Quantum Max Cut on an octagonal bipyramid

On 10 qubits, hᵢⱼ = (1 − SWAPᵢⱼ)/2 projects on a singlet. Bound the top eigenvalue λ of Σ hᵢⱼ over the 24 edges 1–2, 1–8, 1–9, 1–10, 2–3, 2–9, 2–10, 3–4, 3–9, 3–10, 4–5, 4–9, 4–10, 5–6, 5–9, 5–10, 6–7, 6–9, 6–10, 7–8, 7–9, 7–10, 8–9, 8–10.

Bounds are rounded outwards (lower ones down, upper ones up). Percentages come from the printed bounds, and the share of λ that the matching achieves is rounded down.

Any state's score bounds λ from below. A maximum cut, {1,3,5,7,9,10} | {2,4,6,8}, misses 1–9, 1–10, 3–9, 3–10, 5–9, 5–10, 7–9, 7–10, and scores 16/2 as a product state. Singlets on the matching 1–10, 2–3, 4–5, 6–7, 8–9 leave 1/4 on the other edges, and score 5 + 19/4 = 9.75.

From above, a star of d edges has Σh ≤ (d+1)/2, so the positive parts of 2⟨h⟩ − 1 form a fractional matching. Its dual, yᵢ + yⱼ ≥ 1 with y = 1/2 on every vertex, gives λ ≤ (24 + 5)/2 = 14.5.

Squares of Hermitian operators are nonnegative, and expand by h² = h and {hᵢⱼ, hᵢₖ} = (hᵢⱼ + hᵢₖ − hⱼₖ)/2. Images are under the 32 symmetries generated by (2 8)(3 7)(4 6), (9 10) and (1 2 3 4 5 6 7 8).
  (3 − 2(h₁,₂ + h₁,₉ + h₂,₉))² = 9 − 6(h₁,₂ + h₁,₉ + h₂,₉), weight 1, 16 images
The weighted sum is ≥ 0, with constant 16×9 = 144. Each coefficient of −h should reach 12:
  8 edges like 1–2: 2×6 = 12
  16 edges like 1–9: 2×6 = 12
So λ ≤ 144/12 = 12.

Diagonalization certifies 11.12841 ≤ λ ≤ 11.12842. Measured from the lower end, the stars are 30% off and these squares 7.8%. At level k of a hierarchy, a semidefinite program finds the best sum of squares of degree-k polynomials in Paulis or swaps:
  Pauli level 1 (6 moments): λ ≤ 15.0001, 35% off
  swap level 1 (48 moments): λ ≤ 11.2775, 1.3% off
  Pauli level 2 (48 moments, 0.1 s): λ ≤ 11.1998, 0.64% off
  swap level 1 plus products of two edges (184 moments, 0.7 s): λ ≤ 11.12842, <0.001% off

Uncertified ⟨h⟩ at swap level 1 (in brackets, the top eigenstate), for one edge of each symmetry class: 0.64 (0.64) on 1–2, 0.39 (0.38) on 1–9.

Total spin 5 scores 0. For each lower total spin S, the top eigenvalue, and its bound from swap level 1 with ⟨hS²⟩ = S(S+1)⟨h⟩ imposed:
  S = 4, irrep [9,1], dimension 10 − 1 = 9: 5; bound 5.001
  S = 3, irrep [8,2], dimension 45 − 10 = 35: 9; bound 9.001
  S = 2, irrep [7,3], dimension 120 − 45 = 75: 10.000; bound 10.087
  S = 1, irrep [6,4], dimension 210 − 120 = 90: 10.802; bound 10.997
  S = 0, irrep [5,5], dimension 252 − 210 = 42: x/2 ≈ 11.128, where x³ − 54x² + 952x − 5464 = 0; bound 11.244
Only S = 0 has a bound reaching λ.

By the printed squares alone, the matching achieves 9.75/12 ≥ 81.2% of λ.